Covering a molecule with small reduced density matrices: one C=C bond and one C–H σ bond of the anion C=C1O[CH-]O1 with its H6–C1–C2–O3 dihedral at 20°

The anion C₃H₃O₂⁻ (SMILES C=C1O[CH-]O1, with its heavy atoms numbered from the left), turned about its C1–C2 bond so that the dihedral H6–C1–C2–O3 is 20° (from 1°). Bond lengths in Å: C1–C2 1.34; C1–H6 1.08. We keep 6 electrons in 6 localized RHF/6-31G orbitals, and freeze the other 32. Filled in the mean field: 1 = σ(C1–C2), 2 = σ(C1–H6), 3 = π(C1–C2). Empty: 4 = π*(C1–C2), 5 = σ*(C1–H6), 6 = σ*(C1–C2).

H = Σ h_pq E_pq + ½ Σ (pq|rs)(E_pq E_rs − δ_qr E_ps), where E_pq = a_p†a_q + b_p†b_q, and a and b annihilate up and down electrons. Our bounds are for this finite model, defined by these rounded integrals, with h_pq = h_qp, (pq|rs) = (qp|rs) = (rs|pq) and all others zero. Repulsion integrals under 10 were replaced by their mean field. All energies are in millihartree.
h11 = −3222, h22 = −2747, h33 = −2394, h44 = −1904, h55 = −1884, h66 = −1951, h12 = −121, h15 = −45, h16 = −170, h23 = 12, h25 = −338, h26 = −78, h34 = −184, h45 = −28, h56 = −43
(11|11) = 758, (11|22) = 403, (11|33) = 509, (11|44) = 502, (11|55) = 420, (11|66) = 683, (22|22) = 678, (22|33) = 405, (22|44) = 336, (22|55) = 639, (22|66) = 426, (33|33) = 464, (33|44) = 428, (33|55) = 407, (33|66) = 498, (44|44) = 486, (44|55) = 340, (44|66) = 503, (55|55) = 649, (55|66) = 443, (66|66) = 671
(12|12) = 15, (13|13) = 62, (14|14) = 27, (15|15) = 19, (16|16) = 146, (23|23) = 26, (24|24) = 16, (25|25) = 157, (26|26) = 22, (34|34) = 113, (35|35) = 17, (36|36) = 28, (45|45) = 12, (46|46) = 37, (56|56) = 24
(11|16) = −21, (11|25) = 101, (11|26) = 36, (11|34) = −19, (22|12) = 23, (22|15) = 28, (22|16) = 80, (22|34) = 98, (33|16) = 26, (33|25) = 85, (33|26) = 15, (33|34) = 35, (44|16) = −48, (44|25) = 68, (44|26) = 19, (44|34) = −51, (55|12) = 16, (55|15) = 21, (55|16) = 90, (55|34) = 98, (66|25) = 109, (66|26) = 26
(12|15) = 15, (12|16) = 13, (12|26) = 12, (12|34) = 10, (12|56) = 14, (13|14) = −12, (13|23) = 16, (13|24) = 15, (13|35) = 10, (13|36) = 10, (13|45) = 11, (13|46) = 43, (14|36) = 23, (14|46) = −15, (15|26) = 12, (15|56) = 18, (16|25) = 36, (16|34) = 98, (23|24) = 19, (23|35) = 18, (23|36) = 11, (23|45) = 15, (24|35) = 14, (24|45) = 12, (24|46) = 10, (25|34) = 32, (25|56) = −10, (26|34) = −11, (26|56) = 18, (35|45) = 14

We want to raise a lower bound on the energy E of the lowest singlet by treating small clusters of orbitals exactly. Which clusters should they be, and how much does it matter that they agree where they overlap? The variational 2-RDM (two-electron reduced density matrix) lower bound, or bootstrap, is a semidefinite program. Its unknowns are the one- and two-body moments (expectation values), and it minimizes ⟨H⟩ under conditions that the true state meets. The moments that it finds, the minimizer, need not be those of any state. They can be taken real, and averaged over spin rotations. We start with the sum rules ⟨N⟩ = 6, ⟨E_pq N⟩ = 6⟨E_pq⟩ and ⟨S²⟩ = 0, and with ⟨O†O⟩ ≥ 0 for every O that removes two electrons (the P condition), adds two (Q) or moves one (G). At each step we try several further conditions, and keep the cheapest that gains at least three quarters as much as the best.

For orbital 1, say, α1 = a1†a1, β1 = b1†b1, α1′ = 1 − α1, n1 = E11, m1 = 2 − n1, S1 is its spin, and z1, s1 and d1 project on zero, single and double occupation. A configuration lists the number of electrons in each orbital. The upper bound comes from a truncated configuration-interaction (CI) trial state, here multireference CISD (up to two electrons moved from 222000 or 220200), at −9820.626. Its main configurations, with their weights rounded down, are 222000 95.9%, 220200 1.7%, 121101 0.74%, 202020 0.70%, 221100 0.26%, 022002 0.26%. We build several such states with the help of full CI, which is affordable here, and pick one with a small error. Full CI also guides the search, by showing how much is left to gain. Numbers are computed in floating point unless they are called proved. Proved bounds are rounded outwards. Unproved energies and gains can be off by 1 in their last digit, as we round them so that they add up. Working uses the printed numbers, an expectation value given without working uses the unrounded moments, and a 0 may be a small number rounded.

Step 1. P, Q and G give −9824.957, which leaves a gap of 4.331. We show a few of the moments, rounded, in units of 10⁻⁴. We mostly pick ones that differ a lot from the trial state's, or that a test below depends on.
moment | meaning | trial state | minimizer
d5 | σ*(C1–H6) doubly occupied | 73 | 91
d6 | σ*(C1–C2) doubly occupied | 30 | 40
m3n5 | holes in π(C1–C2) times electrons in σ*(C1–H6) | 23 | 91
n5n6 | electrons in σ*(C1–H6) times electrons in σ*(C1–C2) | 5 | 67
S4·S5 | spin correlation of π*(C1–C2) and σ*(C1–H6) | −10 | −14
S4·S6 | spin correlation of π*(C1–C2) and σ*(C1–C2) | −31 | −45
E61E43 | electrons from σ(C1–C2) to σ*(C1–C2) and from π(C1–C2) to π*(C1–C2) | −1554 | −1677
Against the trial state, the minimizer changes the terms of H that move no electrons by +6.70. Among the others, it saves most on moving two electrons from σ(C1–C2) and π(C1–C2) to π*(C1–C2) and σ*(C1–C2) (−2.96), then a pair from σ(C1–H6) to σ*(C1–H6) (−2.63), then a pair from σ(C1–C2) to σ*(C1–C2) (−1.43).
With K = n4 + n5 + n6 electrons excited, ⟨K(K − 1)⟩/⟨K⟩ would be 1 for double excitations alone. It is 1.00 in the trial state and 1.33 in the minimizer, whose excitations come in larger bunches.

Erdahl's T1 condition is ⟨O†O + OO†⟩ ≥ 0 for any sum O of products of three annihilators. The three-body terms cancel. T2 is like T1, but for products of a creator followed by two annihilators. The negative eigenvalues of the whole T1 matrix, over spin orbitals, add up to −664 in those units, with most weight on products of the orbitals 235 (9%), 245 (9%), 136 (9%) and 256 (7%). Those of T2 add up to −3104, led by 3†25 (3%), 3†34 (3%), 4†25 (3%) and 2†23 (3%).

To find the numbered tests, we scan thousands of simple inequalities at the minimizer, and pick a few that it breaks, favouring short ones with a large estimated gain.

(1) The spin of π*(C1–C2) can couple to σ*(C1–H6) only while that holds one electron, and S4·S5 is −¾ in a singlet and ¼ in a triplet. So S4·S5 ≥ −¾ s5.
⟨¾ s5 + S4·S5⟩ = ¾(9) + (−14) = −7.25, which is impossible. The trial state gives 4.2.

(2) W = 3 S1·S6 + 2 S4·S6 vanishes unless σ*(C1–C2) has an unpaired electron. If only orbital 1 has one too, W ≥ −9/4, and if only 4 has, W ≥ −3/2. If both have, W is 5/4 in the quartet and −5/4 ± ½√7 in the doublets. So, rounding down, W ≥ −(21/8) s6.
⟨(21/8) s6 + 3 S1·S6 + 2 S4·S6⟩ = (21/8)(82) + 3(−51) + 2(−45) = −27.75, which is impossible. The trial state gives 18.6.

We can ask that a few orbitals have a positive reduced density matrix, with only the electron numbers and spins that the other orbitals can complete. Its higher moments are new unknowns, shared with any other condition on those orbitals.
A condition's cost is its number of Lagrange multipliers: one for an equation or inequality, and r(r + 1)/2 for each spin block with r rows, which makes 2034 for P, Q and G. Its least eigenvalue is that of its matrix at the current minimizer, in the moments' units, with a row for each distinct product of operators. Its gain is the rise in the bound when we add it and solve again. A density matrix has a row for each allowed state. Higher moments are chosen to make the least eigenvalue as large as possible, even where kept conditions share them.
We rank the small sets of orbitals by an estimate of their gain, and try the leading ones and a few others. Once we have kept two sets of four orbitals, we rank only sets of three, and try a set of four only if a test points to it or it was a runner-up in the last step.
condition | cost | least eigenvalue | gain
density matrix of {4,5} | 15 | −1.3 | 0.043
density matrix of {1,2,5} | 105 | −1.1 | 0.264
density matrix of {1,2,6} | 105 | −1.2 | 0.316
density matrix of {1,4,6} | 105 | −0.71 | 0.315
density matrix of {1,5,6} | 105 | −1.1 | 0.188
density matrix of {2,5,6} | 105 | −1.2 | 0.344
density matrix of {1,2,5,6} | 860 | −0.69 | 1.795
density matrix of {2,3,4,5} | 860 | −0.72 | 1.231
We keep the density matrix of {1,2,5,6}, and the gap falls to 2.536.

T2′ extends T2 by letting each of its two squares add its own single annihilators, on any of the same orbitals, to O. Braces limit O to some orbitals. Doublet or quartet limits O to that spin. An independent density matrix keeps its higher moments to itself, which matters only if it has two or more orbitals in common with another. Three-positivity is ⟨O†O⟩ ≥ 0 for every O with terms of degree one and three, with the three-body moments as new unknowns.
How much of that density matrix was needed? Each of these follows from it, and is tried in its place.
condition | cost | least eigenvalue | gain | part of its gain
T1 on {1,2,5,6} | 220 | −15 | 0.804 | 45%
quartet T2 on {1,2,5,6} | 300 | −12 | 0.401 | 22%
density matrices of {1,2,5}, {1,2,6}, {1,5,6} and {2,5,6} | 420 | −1.2 | 0.711 | 40%
independent density matrices of {1,2,5}, {1,2,6}, {1,5,6} and {2,5,6} | 420 | – | 0.661 | 37%
T2′ on {1,2,5,6} | 2928 | −28 | 1.492 | 83%
T1 on {1,2,5,6} plus T2′ on {1,2,5,6} | 3148 | – | 1.505 | 84%
three-positivity on {1,2,5,6} | 5732 | −22 | 1.711 | 95%

Step 2. The unit is now 10⁻⁵.
moment | meaning | trial state | minimizer
z1 | σ(C1–C2) empty | 294 | 367
m2n5 | holes in σ(C1–H6) times electrons in σ*(C1–H6) | 3078 | 3480
m3n5 | holes in π(C1–C2) times electrons in σ*(C1–H6) | 228 | 994
n4n5 | electrons in π*(C1–C2) times electrons in σ*(C1–H6) | 202 | 988
E52² | a pair from σ(C1–H6) to σ*(C1–H6) | −16792 | −17851
⟨K(K − 1)⟩/⟨K⟩ is 1.26, against 1.00 in the trial state.

(3) X = α2′ + β4 − α5 takes integer values, so X(X − 1) ≥ 0.
⟨½X(X − 1)⟩ = ⟨α5 + α2′β4 − α2′α5 − β4α5⟩ = 919 + 185 − 886 − 287 = −69, which is impossible. The trial state gives 32.

(4) W = 3 S1·S6 − 5 S1·S4 vanishes unless σ(C1–C2) has an unpaired electron. If only orbital 6 has one too, W ≥ −9/4, and if only 4 has, W ≥ −5/4. If both have, W is −½ in the quartet and −3 or 4 in the doublets. So W ≥ −3 s1.
⟨3 s1 + 3 S1·S6 − 5 S1·S4⟩ = 3(811) + 3(−486) − 5(254) = −295, which is impossible. The trial state gives 163.

condition | cost | least eigenvalue | gain if independent | gain
density matrix of {1,3,4} | 105 | −11 | – | 0.211
density matrix of {1,4,6} | 105 | −8.4 | 0.056 | 0.116
density matrix of {2,4,5} | 105 | −8.2 | 0.175 | 0.186
density matrix of {3,4,5} | 105 | −6.9 | – | 0.167
density matrix of {3,4,6} | 105 | −8.6 | – | 0.170
density matrix of {1,3,4,6} | 860 | −7.3 | 0.602 | 0.606
density matrix of {2,3,4,5} | 860 | −7.8 | 0.796 | 0.798
We keep the density matrix of {2,3,4,5}, and the gap falls to 1.738.

Step 3.
moment | meaning | trial state | minimizer
m3 | holes in π(C1–C2) | 4795 | 5137
n4 | electrons in π*(C1–C2) | 4788 | 5152
m1n6 | holes in σ(C1–C2) times electrons in σ*(C1–C2) | 1913 | 2173
m3n4 | holes in π(C1–C2) times electrons in π*(C1–C2) | 8304 | 9077
E61E43 | electrons from σ(C1–C2) to σ*(C1–C2) and from π(C1–C2) to π*(C1–C2) | −15541 | −16288

The negative eigenvalues of T1 add up to −1725, led by 346 (13%), 134 (13%), 146 (9%) and 136 (8%). Those of T2 add up to −8220, led by 4†34 (6%), 3†34 (6%), 3†14 (6%) and 4†36 (5%).

(5) This tests the amplitude for moving two electrons from π(C1–C2) and π*(C1–C2) to σ(C1–C2) and σ*(C1–C2) with the T1 operators u = a3a4b4 and v = a1b4a6, writing (u,v) for ⟨u†v + vu†⟩.
(u,u) = ⟨α3α4β4 + α3′α4′β4′⟩ = ⟨α3′ − α3′α4 − α3′β4 + α4β4⟩ = 2569 − 2481 − 2058 + 1986 = 16
(v,v) = ⟨α1β4α6 + α1′β4′α6′⟩ = ⟨α1′ − α1′β4 − α1′α6 + β4α6⟩ = 767 − 360 − 707 + 394 = 94
(u,v) = ⟨−a1†a6†a4a3⟩ = 63
For O = 3u − 2v, (O,O) = 9(16) + 4(94) − 12(63) = −236, which is impossible. The trial state gives 197.

condition | cost | least eigenvalue | gain if independent | gain
density matrix of {1,2,3} | 105 | 0.46 | 0.000 | 0.000
density matrix of {1,3,4} | 105 | −11 | 0.114 | 0.118
density matrix of {1,3,6} | 105 | −4.7 | 0.089 | 0.115
density matrix of {3,4,6} | 105 | −8.3 | 0.104 | 0.113
density matrix of {1,3,4,6} | 860 | −6.9 | 0.609 | 0.615
We keep the density matrix of {1,3,4,6}, and the gap falls to 1.123.

In one more step we solve with 3 conditions, but the one that we would keep narrows the gap by under 1%. We stop without it.

These three additions cost 2580. Leaving out each addition in turn would lose 1.455, 0.807 and 0.615. For comparison, P, Q and G would leave 3.010 with the density matrices of all triples at a cost of 2100, or 1.103 with all of T1 at a cost of 2695, or 0.594 with all of T2′ at a cost of 30201.

For the conditions that we kept, the Lagrange multipliers write H as a constant plus terms with nonnegative expectation values (a sum-of-squares certificate, too long to print). Rounding them and the trial state, checking in exact arithmetic and rounding the result outwards proves −9821.750 ≤ E ≤ −9820.625.
Evaluating the certificate in the trial state shows where the remaining gap is, rounded so as to add up: 0.089 in P, 0.072 in Q, 0.716 in G, 0.071 in the density matrix of {1,2,5,6}, 0.062 in the density matrix of {2,3,4,5} and 0.113 in the density matrix of {1,3,4,6}. Full CI gives −9821.141, so 0.515 of the gap is the trial state's own error.